Five charged spinless bosons on a sphere

Five charged spinless bosons move on a continuous sphere of radius R = 1 bohr. In units of R and ħ²/mR², and with angular momenta l, H = Σ½lᵢ² + ΣV over ten pairs, with V = 1/r along the chord r. E is the lowest level of symmetry Sᵉ.

Bounds are rounded outwards (lower ones down, upper ones up); a tiny safety margin can shift even round values. Gaps come from the printed numbers.

Shells l = 0, 1, 2, 3, … have energies 0, 1, 3, 6, … This symmetry first occurs in the configuration s⁵, and has 1, 1, 1, 1, 1, 1, 2, … multiplets at kinetic energies 0, 2, 4, 5, 6, 7, 8, … So r ≤ 2 gives E ≥ 0 + 10 × 0.5 = 5.

In Legendre polynomials 1/r = ΣPₖ and r = 4/3 − (4/5)P₁ − (4/21)P₂ − … By exchange symmetry and angular momentum J, that state and the first of some other symmetries have these numbers of pairs.
pair | J | ⟨1/r⟩ = ⟨P₀⟩ + ⟨P₁⟩ + … | ⟨r⟩ | Sᵉ | P° | Dᵉ | F°
s², symmetric | 0 | 1 | 4/3 | 10 | 6 | 3 | 1
sp, symmetric | 1 | 1 + 1/3 = 4/3 | 16/15 | 0 | 4 | 6 | 6
p², symmetric | 2 | 1 + 0 + 1/25 = 26/25 | 232/175 | 0 | 0 | 1 | 3
For Sᵉ, first order is 0 + 1 × (10.0000), so E ≤ 10.001. Bazley's V ≥ Π(ΠV⁻¹Π)⁻¹Π, with Π projecting on this configuration, puts 1/⟨r⟩ for ⟨1/r⟩, giving 0 + 1 × (7.5000) ≈ 7.500, but the untouched levels start at 2, so only that much is proved.

Projecting V + c on all products under a kinetic cut leaves the others above cut − 10c. For example 1/(V + 1.5) ≈ 0.428 − 0.113P₁ − 0.0672P₂ − 0.0444P₃ − … Against Rayleigh–Ritz there, relative to the Coulomb shift 8.93:
cut | multiplets | c | lower | upper | gap | time
4 | 2 | 0 | 4.000 | 9.342 | 60% | 8 ms
8 | 6 | 0 | 8.000 | 9.045 | 12% | 50 ms
12 | 13 | 0.3 | 8.554 | 9.002 | 5.0% | 0.14 s
18 | 34 | 0.9 | 8.673 | 8.947 | 3.1% | 0.62 s
24 | 71 | 1.5 | 8.725 | 8.928 | 2.3% | 3.3 s
At the last cut c = 0 would give 8.675. Altogether 8.725 ≤ E ≤ 8.928. In the trial state's main configurations, the projected (and trial) state has weight 0.837 (0.810) in s⁵, 0.130 (0.142) in s³p², 0.012 (0.017) in s³d², 0.011 (0.015) in s²p²d and 0.005 (0.006) in sp⁴, and its pairs average P₁ ≈ −0.113 (−0.118), P₂ ≈ −0.030 (−0.036) and P₃ ≈ −0.007 (−0.010).

The same method encloses those other symmetries' lowest levels.
symmetry | first in | first order | lowest level | against E
P° | s⁴p | 1 + 1 × (6.0000 + 5.3333) ≈ 12.333 | [10.49, 10.85] | 1.562 to 2.125 above
Dᵉ | s³p² | 2 + 1 × (3.0000 + 8.0000 + 1.0400) ≈ 14.040 | [11.54, 11.91] | 2.612 to 3.185 above
F° | s²p³ | 3 + 1 × (1.0000 + 8.0000 + 3.1200) ≈ 15.120 | [12.50, 12.84] | 3.572 to 4.115 above